Temple's bound with a proved gap for a 12-site piece of the triangular lattice in the Hubbard model

The sites, with one orbital each, lie on a triangular grid:

 1
   2   3   4   5   6
 7   8   9  10  11
  12

The 20 nearest-neighbour bonds are 1–2–3–4–5–6, 7–8–9–10–11, 2–7, 2–8, 3–8, 3–9, 4–9, 4–10, 5–10, 5–11, 6–11, 7–12 and 8–12. The Hamiltonian is H = −t Σ hᵢⱼ + U Σ nᵢ↑nᵢ↓, where hᵢⱼ = Σσ (c†ᵢσ cⱼσ + h.c.) hops along a bond. Here t = 1 and U = 6, so energies are in units of t.

With five electrons and total spin 1/2, this finite lattice model has 8,580 multiplets, with energies E₀ ≤ E₁ ≤ …. We bound E₀ from both sides, using only products of the Hamiltonian with vectors.

Bounds are rounded outwards: lower ones (including Temple's ρ) down, and upper ones (the mean energies) up. Differences and percentages come from the printed numbers.

Temple's inequality says that a state with mean energy m and variance σ² gives E₀ ≥ m − σ²/(ρ − m), provided that m < ρ ≤ E₁. It follows from ⟨(H − E₀)(H − ρ)⟩ ≥ 0. A Ritz value for E₁ is an upper bound, so it can't serve as ρ. But the repulsion is positive, so no level Eⱼ falls as U grows, and at U = 0 all are known. The one-electron levels are −3.7389, −2.8784, −1.5434, −0.8137, −0.1142, 0.3435, 0.5965, 1, 1.3005, 1.6826, 2.0231 and 2.1424. Listing their occupations from the lowest up, the free doublets begin:

level | occupations | energy
E₀ | 221 | −14.7780
E₁ | 2201 | −14.0483
E₂ | 212 | −13.4430
E₃ | 22001 | −13.3488
E₄ | 220001 | −12.8911
E₅–E₆ | 2111 | −12.7133
E₇ | 2200001 | −12.6381
E₈ | 122 | −12.5825
E₉ | 22000001 | −12.2346
E₁₀–E₁₁ | 21101 | −12.0138

The free E₁ gives ρ = −14.049, but at U = 6 the best trial state has m = −12.80054976, which is above it. So start from E₁₀ ≥ −12.014 and raise U in steps, with the start and the steps planned from the numerical low spectrum up to the final U. Eⱼ ≥ x means that at most j levels lie below x, so finding i of them in a window under x leaves at most j − i below the window, there and at all larger U. Residuals verify each value to 10⁻⁴ (0.3 s in all, without the planning).

U | known | eigenvalues found below that | conclusion
0.4 | E₁₀ ≥ −12.014 | −12.0329 | E₉ ≥ −12.033
1.1 | E₉ ≥ −12.033 | −12.0572, −12.1511, −12.2077, −12.2626, −12.3196 | E₄ ≥ −12.320
2.3 | E₄ ≥ −12.320 | −12.3509, −12.4768 | E₂ ≥ −12.477
5.1 | E₂ ≥ −12.477 | −12.48594 | E₁ ≥ −12.487

So ρ = −12.487 is valid at U = 6, whereas such a chain from E₈ or E₉ is estimated to end near −12.95 or −12.68. The trial states are Lanczos vectors grown from the free ground doublet, which has Σ⟨nᵢ↑nᵢ↓⟩ = 0.00063 + 0.04444 + 0.04640 + 0.05473 + 0.07763 + 0.02259 + 0.04550 + 0.08322 + 0.04885 + 0.05562 + 0.05285 + 0.01448 = 0.54694, and so m ≈ −14.7780 + 6×0.54694. The tridiagonal matrix begins with −11.50, −0.82, 6.90, −1.15, 1.52 on its diagonal and 3.72, 4.28, 6.96, 5.83 beside it. Lehmann's bound is Temple's for the vector of the same Krylov space that makes it highest. Widths are shares of the 1.30 that m gains in all.

Lanczos steps | m ≥ E₀ | σ² | ρ − m | Temple | width | Lehmann | width
0 | −11.496 | 13.9 | −0.991 | no bound | – | no bound | –
1 | −12.667 | 1.65 | 0.180 | −21.9 | 710% | −21.4 | 672%
2 | −12.756 | 0.235 | 0.269 | −13.63 | 67% | −13.52 | 59%
3 | −12.782 | 0.0976 | 0.295 | −13.12 | 26% | −13.01 | 18%
4 | −12.792 | 0.0514 | 0.305 | −12.97 | 14% | −12.886 | 7.2%
6 | −12.7988 | 0.0101 | 0.3118 | −12.832 | 2.6% | −12.816 | 1.3%
8 | −12.8000 | 0.00207 | 0.3130 | −12.8067 | 0.52% | −12.8035 | 0.27%
10 | −12.80043 | 0.000597 | 0.31343 | −12.8024 | 0.15% | −12.80131 | 0.068%
12 | −12.800518 | 0.000119 | 0.313518 | −12.80090 | 0.029% | −12.80072 | 0.016%
15 | −12.800539 | 0.000030 | 0.313539 | −12.800635 | 0.0074% | −12.800570 | 0.0024%
20 | −12.80054976 | 0.00000573 | 0.31354976 | −12.800569 | 0.0015% | −12.800554 | 0.00033%

Taking E₀ ≈ −12.80054976, after three steps the upper bound is off by 0.019 and Temple's by 0.32. The inequality allows the admixed states to sit at ρ, 0.314 above E₀, while their typical excitation energy σ²/(m − E₀) is 0.0976/0.019 ≈ 5.1. The numerical E₁ ≈ −12.336 in place of ρ would narrow Temple's last bracket by a factor of 1.48. Temple's last bound is −12.800569, and Lehmann's best gives −12.800554 ≤ E₀ ≤ −12.80054976. This doublet is nondegenerate, with the next at least 0.31354976 higher.